Three strictly correlated dipoles in a harmonic wire

On a continuous line, ρ is the density of oscillator levels of unit length, occupied by 2 in n = 0 and 1 in n = 1. Pairs at distance d repel with w = 1/d³. V is the least mean repulsion of any plan, a joint distribution of the three positions with density ρ.

Bounds on the repulsion are rounded outwards (lower ones down, upper ones up), but the terms of a sum to the nearest. Gaps come from the printed numbers.

Let N(x) be the mean number to the left of x. For falling, convex w, Seidl's plan is optimal (Colombo, De Pascale and Di Marino): draw t uniformly from (0, 1), and put the dipoles where N(x) = t, t + 1 and t + 2. It keeps the count in every interval as steady as whole numbers allow. Here the dipoles' territories meet at x = −0.44 and 0.44.

To bound its energy, cut t into K equal slices. Since w is convex, a pair's mean repulsion in a slice is at least w at its mean distance (Jensen), and at most the chord of w there, drawn across all distances that the positions' ranges allow (w at the least, if they are unbounded). For K = 5, with the chords from unrounded positions:
t | ranges of the positions | mean positions | repulsion ≥ | ≤
0 to 0.2 | −∞ to −1.36, −0.44 to −0.27, 0.44 to 0.63 | −1.692, −0.355, 0.536 | 0.418 + 0.090 + 1.414 ≥ 1.92 | 3.26
0.2 to 0.4 | −1.36 to −1.05, −0.27 to −0.09, 0.63 to 0.83 | −1.198, −0.177, 0.725 | 0.940 + 0.141 + 1.363 ≥ 2.44 | 3.21
0.4 to 0.6 | −1.05 to −0.83, −0.09 to 0.09, 0.83 to 1.05 | −0.936, 0.000, 0.936 | 1.219 + 0.152 + 1.219 ≥ 2.59 | 3.37
0.6 to 0.8 | −0.83 to −0.63, 0.09 to 0.27, 1.05 to 1.36 | −0.725, 0.177, 1.198 | 1.363 + 0.141 + 0.940 ≥ 2.44 | 3.21
0.8 to 1 | −0.63 to −0.44, 0.27 to 0.44, 1.36 to ∞ | −0.536, 0.355, 1.692 | 1.414 + 0.090 + 0.418 ≥ 1.92 | 3.26

Averaging over the slices, with the last upper bound standing for V in gap/V:
K | V ≥ | V ≤ | gap/V | time
1 | 2.01 | no bound | – | 0.01 s
2 | 2.16 | 14.91 | 556% | 0.01 s
5 | 2.262 | 3.262 | 44% | 0.02 s
20 | 2.290 | 2.351 | 2.7% | 0.06 s
100 | 2.2934 | 2.2965 | 0.14% | 0.3 s
500 | 2.293631 | 2.293824 | 0.0084% | 1 s

The dual certificate is the Kantorovich potential u, whose slope at x is the leftward force from the other dipoles when one is at x. With u(−∞) = 0, uncertified and from unrounded positions:
x | ρ | N(x) | the others | u′ | u
−2.25 | 0.043 | 0.010 | −0.4, 0.5 | 0.33 | 0.22
−2 | 0.10 | 0.028 | −0.4, 0.5 | 0.56 | 0.33
−1.75 | 0.21 | 0.066 | −0.4, 0.5 | 0.98 | 0.52
−1.5 | 0.39 | 0.140 | −0.3, 0.6 | 1.71 | 0.85
−1.25 | 0.61 | 0.263 | −0.2, 0.7 | 2.77 | 1.40
−1 | 0.83 | 0.444 | −0.1, 0.9 | 3.93 | 2.24
−0.75 | 1.0 | 0.674 | 0.2, 1.2 | 4.71 | 3.33
−0.5 | 1.1 | 0.939 | 0.4, 1.8 | 4.90 | 4.54
−0.25 | 1.1 | 1.218 | −1.3, 0.6 | 2.46 | 5.50
0 | 1.1 | 1.500 | −0.9, 0.9 | 0.00 | 5.80
0.25 | 1.1 | 1.782 | −0.6, 1.3 | −2.46 | 5.50
0.5 | 1.1 | 2.061 | −1.8, −0.4 | −4.90 | 4.54
0.75 | 1.0 | 2.326 | −1.2, −0.2 | −4.71 | 3.33
1 | 0.83 | 2.556 | −0.9, 0.1 | −3.93 | 2.24
1.25 | 0.61 | 2.737 | −0.7, 0.2 | −2.77 | 1.40
1.5 | 0.39 | 2.860 | −0.6, 0.3 | −1.71 | 0.85
1.75 | 0.21 | 2.934 | −0.5, 0.4 | −0.98 | 0.52
2 | 0.10 | 2.972 | −0.5, 0.4 | −0.56 | 0.33
2.25 | 0.043 | 2.990 | −0.5, 0.4 | −0.33 | 0.22